Pairing of 25 active electrons in shells of a cubic grain: quasi-spin bounds

Above seven frozen levels, the model keeps six levels at ε = 0, 1, 3, 4, 6, 8 (in model units), with room for 3, 3, 6, 3, 3, 6 time-reversed pairs. Of the 25 electrons, one in level 5 stays unpaired (seniority 1), and its fixed energy 6 is left out. With p_j pairs in level j, and S₊ = Σ S_j₊ creating a pair in any state,
H = 2 p₂ + 6 p₃ + 8 p₄ + 12 p₅ + 16 p₆ − G S₊S₋, G = 0.6.
Bound the lowest energy E in this sector.

Bounds are rounded outwards (lower ones down, upper ones up), and the terms that go into them to the safe side. Gaps come from the printed numbers, unless stated otherwise.

Blocking leaves Ω = 3, 3, 6, 3, 2, 6 places for 12 pairs. The levels are quasi-spins 3/2, 3/2, 3, 3/2, 1, 3, with S_j₊S_j₋ = p_j(Ω_j − p_j + 1). The Fermi sea p = (3, 3, 6, 0, 0, 0) gives E ≤ 42 − 0.6·(3·1 + 3·1 + 6·1) = 34.8. The total quasi-spin is ≤ 23/2, so its Casimir gives S₊S₋ ≤ 12·12 = 144 and E ≥ 42 − 0.6·144 = −44.4. The state φ that attains 144 fills each level to 12/23, and has energy (12/23)·186 − 86.4 ≤ 10.7.

Cauchy–Schwarz. Here the hole ordering S₊S₋ = S₋S₊ + 1 does better. With weights w = 0.13, 0.13, 0.23, 0.15, 0.1, 0.26 of sum 1, S₋S₊ ≤ Σ S_j₋S_j₊/w_j, so H ≥ Σ f_j(p_j) − 0.6 with convex f_j:
f₁ = −(0.6/0.13)(p + 1)(3 − p), increments −4.6, 4.6, 13.8
f₂ = 2 p − (0.6/0.13)(p + 1)(3 − p), increments −2.6, 6.6, 15.8
f₃ = 6 p − (0.6/0.23)(p + 1)(6 − p), increments −4.4, 0.8, 6.0, 11.2, 16.4, 21.7
f₄ = 8 p − (0.6/0.15)(p + 1)(3 − p), increments 4.0, 12.0, 20.0
f₅ = 12 p − (0.6/0.1)(p + 1)(2 − p), increments 12.0, 24.0
f₆ = 16 p − (0.6/0.26)(p + 1)(6 − p), increments 6.8, 11.4, 16.0, 20.6, 25.2, 29.8
The 12 smallest increments end at 12.0 (next: 12.0) and give p = (2, 2, 4, 2, 0, 2), so E ≥ −13.85 − 9.85 − 2.09 + 4 − 12 + 4.3 − 0.6 ≥ −30.1.

Pair vibrations (RPA). Close the lowest four levels, with 15 pairs and energy 66. Let b = S_j₋/√Ω_j above and S_j₊/√Ω_j below. Then b†b is at most the number of excitations and [b, b†] ≤ 1, so Bogoliubov's sum of squares for true bosons, if stable, still bounds H from below. Give the bosons the coupling 0.17, and bound the other 0.43 of G by the Casimir. The modes solve
3/z + 3/(z − 2) + 6/(z − 6) + 3/(z − 8) + 2/(12 − z) + 6/(16 − z) = 1/0.17.
At z = 9.73 the left side is at most 0.309 + 0.389 + 1.609 + 1.735 + 0.882 + 0.957 < 1/0.17, so this chemical potential is stable, and the roots below that are ≤ 0.35, 2.48, 6.92 and 9.73. Their shifts from the closed levels give the zero-point energy, and the three missing pairs count at the chemical potential, so E ≥ 66 − 3·9.73 − (0.35 − 0) − (2.48 − 2) − (6.92 − 6) − (9.73 − 8) − 0.43·144 ≥ −28.6.

Two-level pieces. Write H as a sum of five pieces, each with one step of the spectrum and a share of G, so that E is at least the sum of their minima. With q pairs above level k, a piece is tridiagonal in q, for two quasi-spins that Perron–Frobenius makes maximal.
k | piece | quasi-spins | q | lowest ≥
1 | 2 q − 0.018 S₊S₋ | 3/2, 10 | 9 to 12 | 15.94
2 | 4 q − 0.144 S₊S₋ | 3, 17/2 | 6 to 12 | 9.85
3 | 2 q − 0.102 S₊S₋ | 6, 11/2 | 0 to 11 | −5.78
4 | 4 q − 0.18 S₊S₋ | 15/2, 4 | 0 to 8 | −14.42
5 | 4 q − 0.156 S₊S₋ | 17/2, 3 | 0 to 6 | −14.78
Piece 1 has diagonal (16.002, 17.948, 19.966, 22.056) and off-diagonal −0.018·(√330, √440, 18). Shifted by −15.94, its pivots are 0.0620, 0.283, 3.52, 6.1 > 0.
Piece 2 has diagonal (12.768, 15.472, 18.752, 22.608, 27.04, 32.048, 37.632) and off-diagonal −0.144·(√462, √800, √972, √960, √770, √432). Shifted by −9.85, its pivots are 2.92, 2.34, 1.81, 1.62, 4.90, 18.9, 27 > 0.
Piece 5 has diagonal (−11.232, −8.948, −6.04, −2.508, 1.648, 6.428, 11.832) and off-diagonal −0.156·(√432, √770, √960, √972, √800, √462). Shifted by 14.78, its pivots are 3.55, 2.87, 2.21, 1.69, 2.45, 13.3, 26 > 0.
Summing all five, E ≥ −9.2.

Barta. No off-diagonal element of H is positive, so E is at least the least local energy Hψ/ψ of any ψ > 0. With the amplitude Π x_j^p_j on each placement of the 12 pairs, Hψ/ψ = Σ 2ε_j p_j − G[12 + (Σ p_j/x_j)(Σ (Ω_j − p_j) x_j)]. For x = 1, 0.93, 0.74, 0.62, 0.44, 0.38, the five lowest of the 1,014 fillings p and the highest are
(3, 3, 6, 0, 0, 0): 42 − 0.6·(12 + 14.34·5.02) ≥ −8.4
(0, 0, 1, 3, 2, 6): 150 − 0.6·(12 + 26.53·9.49) ≥ −8.3
(3, 3, 5, 1, 0, 0): 44 − 0.6·(12 + 14.6·5.14) ≥ −8.3
(1, 0, 0, 3, 2, 6): 144 − 0.6·(12 + 26.18·9.23) ≥ −8.2
(3, 3, 4, 2, 0, 0): 46 − 0.6·(12 + 14.86·5.26) ≥ −8.1
(0, 2, 6, 0, 0, 4): 104 − 0.6·(12 + 20.79·7.43) ≥ 4.1
So E ≥ −8.4.

The projected BCS state (S₁₊ + 0.88 S₂₊ + 0.65 S₃₊ + 0.56 S₄₊ + 0.41 S₅₊ + 0.31 S₆₊)¹²|blocked⟩/12! has a squared norm of about 7.58, the t¹² coefficient of (1 + t)³ (1 + 0.7744 t)³ (1 + 0.4225 t)⁶ (1 + 0.3136 t)³ (1 + 0.1681 t)² (1 + 0.0961 t)⁶. It has ⟨p⟩ ≈ 2.37, 2.23, 3.63, 1.58, 0.733, 1.46 and, from unrounded values, Σ 2ε_j⟨p_j⟩ ≤ 71.0724 and ⟨S₊S₋⟩ ≥ 123.2749, so E ≤ 71.0724 − 0.6·123.2749 ≤ −2.892. Barta's least and greatest local energies Hψ/ψ for a converged ψ > 0 (1,014 components, 50 ms) give −2.915 ≤ E ≤ −2.914, with ⟨p⟩ ≈ 2.37, 2.23, 3.65, 1.58, 0.729, 1.44. That upper bound is a gain of 37.714 on the sea, of which this projected state misses 0.058%.

The column G = 0.6 gives the gap from each lower bound above to −2.914, as a share of that gain. The other two use their own gains, and retuned, unrounded bounds.
method | G = 0.15 | G = 0.6 | G = 2.4 | time
Casimir | 1372% | 110% | 19% | <1 ms
Cauchy–Schwarz | 503% | 72% | 44% | 50 ms
bosons | 247% | 68% | 13% | 0.2 s
two-level pieces | 286% | 17% | 0.73% | 90 ms
Barta | 190% | 15% | 0.74% | 50 ms